How many bosons? The ground state of the Bose–Hubbard model on a tetrahedron

The bonds ⟨ij⟩ are 1–2, 1–3, 1–4, 2–3, 2–4, 3–4. Any number N of bosons have H = −Σ t(bᵢ†bⱼ + bⱼ†bᵢ) + Σ U nᵢ(nᵢ − 1)/2 − μN. Enclose the lowest eigenvalue E₀ for
  (a) t = 1; U = 16; μ = 3
  (b) t = 1; U = 6; μ = 0

Bounds are rounded outwards (lower ones down, upper ones up). Percentages come from the rounded numbers as printed.

(a) For positive ψ and no positive off-diagonal element, the least ratio Hψ/ψ is a lower bound (Barta). For one boson, the hopping maps (1, 1, 1, 1) to (−3, −3, −3, −3), so it gives each boson at least −3. The energy is thus at least −6N plus 16 times the number of pairs that share a site when the bosons are spread evenly. For N = 0, 1, 2, … that is 0, −6, −12, −18, −24, −14, −4, 6, and this convex bound rises from there. Within each sector below, H is written without −μN, and E(N) is its lowest level.

Take N = 4. Use the symmetric wavefunction ψ of the N positions, labelled by the sites' occupations. A hop from a site with n bosons then carries a factor n. No off-diagonal element is positive, so by Perron–Frobenius some ground state is nonnegative and has every symmetry. Up to the site permutations (1 2 3 4) and (1 2), the amplitudes (with their weights) are ψ₁ on 4000 (4), ψ₂ on 3100 (48), ψ₃ on 2200 (36), ψ₄ on 2110 (144), ψ₅ on 1111 (24). The weight w counts the configurations that share an amplitude, times N!/Π nᵢ!. H is symmetric for the squared norm Σ wψ², and ⟨H⟩ = Σ wψ(Hψ)/Σ wψ². On the amplitudes, H acts as
  (Hψ)₁ = 96ψ₁ − 12ψ₂
  (Hψ)₂ = −ψ₁ + 46ψ₂ − 3ψ₃ − 6ψ₄
  (Hψ)₃ = −4ψ₂ + 32ψ₃ − 8ψ₄
  (Hψ)₄ = −2ψ₂ − 2ψ₃ + 10ψ₄ − 2ψ₅
  (Hψ)₅ = −12ψ₄
ψ = (1, 1, 2, 6, 33) gives Hψ = (84, 3, 12, −12, −72), with ratios of about 84, 3, 6, −2, −2.18. The least gives E(4) ≥ −24/11 ≥ −2.1819, and ⟨H⟩ = (336 + 144 + 864 − 10368 − 57024)/(4 + 48 + 144 + 5184 + 26136) ≤ −2.0956. With μ that is [−14.1819, −14.0956].

Take N = 3. The amplitudes (with their weights) are ψ₁ on 3000 (4), ψ₂ on 2100 (36), ψ₃ on 1110 (24). Now
  (Hψ)₁ = 48ψ₁ − 9ψ₂
  (Hψ)₂ = −ψ₁ + 12ψ₂ − 4ψ₃
  (Hψ)₃ = −6ψ₂ − 3ψ₃
ψ = (1, 2, 8) gives Hψ = (30, −9, −36), with ratios 30, −4.5, −4.5. The least gives E(3) ≥ −9/2 = −4.5, and ⟨H⟩ = (120 − 648 − 6912)/(4 + 144 + 1536) = −1860/421 ≤ −4.4180. With μ that is [−13.5, −13.4180].

Every untreated N is above −14.0956 by the first list. Comparing the intervals, the ground state has N = 4.

Hence −14.1819 ≤ E₀ ≤ −14.0956, a gap of 0.61% of the trial energy's depth below the vacuum (at 0). Numerically (uncertified) E₀ ≈ −14.1175, so the lower bound has 75% of the slack.

(b) For one boson, the hopping maps (1, 1, 1, 1) to (−3, −3, −3, −3), so it gives each boson at least −3. The energy is thus at least −3N plus 6 times the number of pairs that share a site when the bosons are spread evenly. For N = 0, 1, 2, … that is 0, −3, −6, −9, −12, −9, −6, −3, and this convex bound rises from there.

Take N = 4. Up to the site permutations (1 2 3 4) and (1 2), the amplitudes (with their weights) are ψ₁ on 4000 (4), ψ₂ on 3100 (48), ψ₃ on 2200 (36), ψ₄ on 2110 (144), ψ₅ on 1111 (24). Now
  (Hψ)₁ = 36ψ₁ − 12ψ₂
  (Hψ)₂ = −ψ₁ + 16ψ₂ − 3ψ₃ − 6ψ₄
  (Hψ)₃ = −4ψ₂ + 12ψ₃ − 8ψ₄
  (Hψ)₄ = −2ψ₂ − 2ψ₃ − 2ψ₅
  (Hψ)₅ = −12ψ₄
ψ = (2, 6, 9, 17, 35) gives Hψ = (0, −35, −52, −100, −204), with ratios of about 0, −5.83, −5.78, −5.88, −5.83. The least gives E(4) ≥ −100/17 ≥ −5.8824, and ⟨H⟩ = (−10080 − 16848 − 244800 − 171360)/(16 + 1728 + 2916 + 41616 + 29400) ≤ −5.8550. With μ that is [−5.8824, −5.8550].

Take N = 3. The amplitudes (with their weights) are ψ₁ on 3000 (4), ψ₂ on 2100 (36), ψ₃ on 1110 (24). Now
  (Hψ)₁ = 18ψ₁ − 9ψ₂
  (Hψ)₂ = −ψ₁ + 2ψ₂ − 4ψ₃
  (Hψ)₃ = −6ψ₂ − 3ψ₃
ψ = (5, 13, 25) gives Hψ = (−27, −79, −153), with ratios of about −5.4, −6.08, −6.12. The least gives E(3) ≥ −6.12, and ⟨H⟩ = (−540 − 36972 − 91800)/(100 + 6084 + 15000) = −4041/662 ≤ −6.1042. With μ that is [−6.12, −6.1042].

Take N = 5. The amplitudes (with their weights) are ψ₁ on 5000 (4), ψ₂ on 4100 (60), ψ₃ on 3200 (120), ψ₄ on 3110 (240), ψ₅ on 2210 (360), ψ₆ on 2111 (240). Now
  (Hψ)₁ = 60ψ₁ − 15ψ₂
  (Hψ)₂ = −ψ₁ + 34ψ₂ − 4ψ₃ − 8ψ₄
  (Hψ)₃ = −2ψ₂ + 21ψ₃ − 4ψ₄ − 6ψ₅
  (Hψ)₄ = −2ψ₂ − 2ψ₃ + 16ψ₄ − 6ψ₅ − 3ψ₆
  (Hψ)₅ = −2ψ₃ − 4ψ₄ + 7ψ₅ − 4ψ₆
  (Hψ)₆ = −3ψ₄ − 6ψ₅
ψ = (1, 2, 4, 7, 11, 21) gives Hψ = (30, −5, −14, −29, −43, −87), with ratios of about 30, −2.5, −3.5, −4.14, −3.91, −4.14. The least gives E(5) ≥ −29/7 ≥ −4.1429, and ⟨H⟩ = (120 − 600 − 6720 − 48720 − 170280 − 438480)/(4 + 240 + 1920 + 11760 + 43560 + 105840) ≤ −4.0697. With μ that is [−4.1429, −4.0697].

Every untreated N is above −6.1042 by the first list. Comparing the intervals, the ground state has N = 3.

Hence −6.12 ≤ E₀ ≤ −6.1042, a gap of 0.26% of the trial energy's depth below the vacuum (at 0). Numerically E₀ ≈ −6.1044, so the lower bound has 99% of the slack.